Second-order bounds on the occupation of 9σ in triplet KN

KN has a bond of 2.60 Å, with z pointing from K to N. Ĥ is the Coulomb Hamiltonian of 6 electrons (20 more are frozen) in 9 orbitals: 7σ² 8σ² 3π² of Hartree–Fock (ROHF) in def2-TZVP, and the 5 virtual combinations with the largest summed exchange integrals with them. Its rounded integrals define a finite-basis problem, not the continuum one. Energies are in Eh, with totals counted from E(ROHF) = −653.522 Eh. The spin-averaged Fock levels are 7σ −0.766 (92% on N), 8σ −0.238 (96% on N), 3π −0.012 (99% on N), 9σ 3.173, 4π 3.240 and 1δ 3.328. Percentages are uncertified weights of orbitals on atoms and, below, of vectors in excitations i → a of the ROHF determinant (only the largest are listed).

ψ is the lowest of 852 ³A₂ states (in C₂v), and A is the occupation of 9σ, the number of electrons in that orbital. Operators are projected on these states. Enclose ⟨A⟩ in ψ with a width quadratic in the error of the trial states φ: configuration interaction truncated by excitation rank. A sharp floor under the second level may be used. Bounds are rounded outwards. Widths are taken from the printed bounds; other table entries, intermediate steps and diagnostics use unrounded values.

As exceptions, shares of the width and ratios quoted in the text come from the printed numbers. The bound s on the sine of φ's angle to ψ is rounded up.

The one-electron matrix of A has the rounded eigenvalues 0 (×8), 1. Filling the unrounded ones from either end with 4 up spins and 2 down spins gives A₋ = 0 ≤ A ≤ A₊ = 2. The second ³A₂ level (76% 8σ → 9σ), rounded down, is β = 2.738. A verified Cholesky factorization of Ĥ − β plus a rank-one term proves that only ψ lies below it (this step needs the whole matrix, and is not timed below). Let E and a be the means in φ, r = (Ĥ − E)φ, σ = ‖r‖ and f = (A − a)φ. By Temple and Eckart, the sine of φ's angle to ψ is at most s = σ/√(σ² + (β − E)²).

For x ⊥ φ, subtracting [Ĥ, |x⟩⟨φ| − |φ⟩⟨x|] from A leaves ⟨A⟩ unchanged since ψ is an eigenstate (the hypervirial theorem). In φ, the mean becomes a′ = a − 2⟨r, x⟩ and the spread ρ = ‖f − Kx‖, where K is Ĥ − E projected off φ. Splitting ψ along and across φ then puts ⟨A⟩ between a′ ∓ 2sρ + s²(A∓ − a′ ∓ 2σ‖x‖), and solving Kx ≈ f removes the term linear in s.

CISDT has E = −0.0419 and σ = 0.02453, so s = 0.02453/√(0.02453² + 2.7799²) ≈ 0.00883. It has a = 0.002613, ‖f‖ = 0.05898 and ⟨r, f⟩ = 0. On f, K has mean 5.4142 and root mean square 5.5752, so the best multiple is x = (5.4142/5.5752²) f = 0.174 f, with ρ = 0.05898×√(1 − (5.4142/5.5752)²) ≈ 0.0141. With x minimizing ρ among m vectors f, Kf, …:
m | ms | ρ | ‖x‖ | a′ | 2sρ | lower | upper
0 | – | 0.0590 | 0 | 0.002613 | 0.00104 | 0.0015 | 0.0039
1 | 6 | 0.0141 | 0.0103 | 0.002613 | 0.000248 | 0.00236 | 0.00302
2 | 14 | 0.00529 | 0.0118 | 0.002628 | 9.34×10⁻⁵ | 0.00253 | 0.00288
4 | 29 | 0.000476 | 0.0123 | 0.002619 | 8.39×10⁻⁶ | 0.00260 | 0.00279
8 | 46 | 1.56×10⁻⁵ | 0.0123 | 0.002619 | 2.75×10⁻⁷ | 0.00261 | 0.00278

At m = 4 the bounds are 0.002619 − 8.39×10⁻⁶ − 7.79×10⁻⁵×(0.003 + 0.00060) and 0.002619 + 8.39×10⁻⁶ + 7.79×10⁻⁵×(1.997 + 0.00060). The two terms in ρ are then 8.8% of the width, against 87% at m = 0. The last x is 57% 7σ → 9σ, 24% 8σ² → 9σ² and 11% 8σ 3π → 9σ 4π, and its largest contributions to a′ − a are 1.1×10⁻⁶ (7σ² 8σ² → 9σ² 4π²), 1.0×10⁻⁶ (7σ 8σ² → 9σ² 1δ) and 9.1×10⁻⁷ (8σ² 3π² → 9σ² 4π²).

Diagonalization gives 0.0026219, from which these errors are counted. Each row uses the first m within 15% of its best width, and the last column divides its width by 0.00262, the distance from ROHF's 0 to the uncertified true 0.00262 (A₋ or A₊ marks a bound no better than that):
φ | dimension | σ | s | error of a | of the last a′ | width at m = 0 | m used | lower | upper | relative width
ROHF | 1 | 0.464 | 0.168 | −0.0026 | −0.0026 | 0.056 | 0 | A₋ | 0.056 | 21
CIS | 15 | 0.422 | 0.152 | −0.0015 | −0.0016 | 0.058 | 1 | A₋ | 0.049 | 19
CISD | 108 | 0.0511 | 0.0184 | −4.9×10⁻⁵ | −1.7×10⁻⁵ | 0.0051 | 4 | 0.00258 | 0.00330 | 0.27
CISDT | 398 | 0.0245 | 0.00883 | −8.5×10⁻⁶ | −3.3×10⁻⁶ | 0.0024 | 4 | 0.00260 | 0.00279 | 0.073
CISDTQ | 720 | 0.00163 | 0.000588 | −5.2×10⁻⁸ | −1.1×10⁻⁸ | 0.00015 | 8 | 0.0026219 | 0.0026227 | 0.00031

For ROHF the commutator gains less than 15%. From CIS to CISDTQ, s falls 260-fold, the plain width 390-fold and the corrected one 61000-fold. The largest changes of occupation from ROHF are 7σ −0.007, 8σ −0.005, 9σ +0.003, 4π +0.005 and 1δ +0.005 (uncertified).

Changing K–N from 2.60 Å, with new orbitals, CISDTQ gives:
K–N | ROHF | range | s | m | ρ | a′ | lower | upper
2.30 Å | 0 | [0, 2] | 0.00055 | 8 | 1.1×10⁻⁵ | 0.0024605 | 0.0024604 | 0.0024611
3.00 Å | 0 | [0, 2] | 0.00062 | 8 | 1.3×10⁻⁵ | 0.0027371 | 0.0027370 | 0.0027379
3.50 Å | 0 | [0, 2] | 0.00062 | 8 | 1.6×10⁻⁵ | 0.0028000 | 0.0028000 | 0.0028009
4.20 Å | 0 | [0, 2] | 0.00061 | 8 | 1.8×10⁻⁵ | 0.0027844 | 0.0027844 | 0.0027852

So ⟨A⟩ is higher at 3.50 Å than at any other value shown.